Temple and Schur bounds for Cu₄ as an open chain of 4

All 4 sites are Cu²⁺ (s = 1/2). H = Σ J Sᵢ·Sⱼ over 3 bonds (model values, cm⁻¹):
J = 45 on 2–3, 3–4
J = 35 on 1–2
Bound E(S), the lowest energy of total spin S, and find the ground state's spin.

Bounds are rounded outwards (lower ones down, upper ones up), and the squared elements w and the terms of Schur's sum are rounded up. Errors and differences come from the printed numbers.

With S(…) summing spins, H is H₀ = 45 S(2,4)·S₃ plus V = 35 S₁·S₂. If S(2,4) and S(2,3,4) have spins a and b, H₀ has Kambe's levels ε = −22.5 a(a+1) + 22.5 b(b+1) − 16.875. Also 35 S₁·S₂ ≥ −35×(1/2)×(1/2 + 1) = −26.25.

By Weyl, a sector's nth level is at least its nth ε − 26.25; ρ is this bound for n = 2. Its first Kambe state has ⟨H⟩ = η ≥ E, where each bond of V adds J × projection factors × the dot product of the groups it joins. V's squared elements w to other states follow from 6j symbols, and only nonzero ones are listed. Temple gives E ≥ η − Σw/(ρ − η) if η < ρ. The Schur complement gives E ≥ L if L < ρ and Σ w/(ε − 26.25 − L) ≤ η − L.

S = 1, 3 multiplets: (a, b) = (1, 1/2) at ε = −45, (0, 1/2) at 0, (1, 3/2) at 22.5.
  η = −45 + 35×(2/3)×(1/4) = −235/6, between −39.167 and −39.166, and ρ = −26.25.
  To (0, 1/2) at 0: w = 35²×1/48 < 25.53
  To (1, 3/2) at 22.5: w = 35²×1/18 < 68.06
  Temple: E ≥ −39.167 − 93.59/12.916 ≥ −46.42.
  Schur: L = −42.5 works, as 25.53/16.25 + 68.06/38.75 ≤ 1.572 + 1.757 = 3.329 ≤ 3.333.

S = 0, 2 multiplets: (a, b) = (1, 1/2) at ε = −45, (0, 1/2) at 0.
  η = −45 + 35×(2/3)×(−3/4) = −62.5, and ρ = −26.25.
  To (0, 1/2) at 0: w = 35²×3/16 < 229.7
  Temple: E ≥ −62.5 − 229.7/36.25 ≥ −68.84.
  Schur: L = −68.01 works, as 229.7/41.76 ≤ 5.501 ≤ 5.51.

Diagonalization certifies −41.982 ≤ E(1) ≤ −41.981. Errors from that upper end, relative to η − E ≈ −39.166 + 41.981 = 2.815, with Schur and Ritz keeping the lowest Kambe states exactly:
  Weyl: ≥ −71.25 (1040%)
  Temple: ≥ −46.42 (158%)
  1 state: ≥ −42.5 (18%), ≤ −39.166 (100%)
  2 states: ≥ −42.67 (24%), ≤ −39.80 (77%)
Schur's bound holds at every size, but need not rise with it.
With the true second level, about −8.28, in place of ρ, Temple's formula would give −39.166 − 93.59/30.886 ≈ −42.20, an error of 7.8%.

For other spins Weyl gives E(2) ≥ −3.75 from (1, 3/2). So S = 0 is lowest, by between −41.982 + 62.5 = 20.518 and −41.981 + 68.01 = 26.029 cm⁻¹.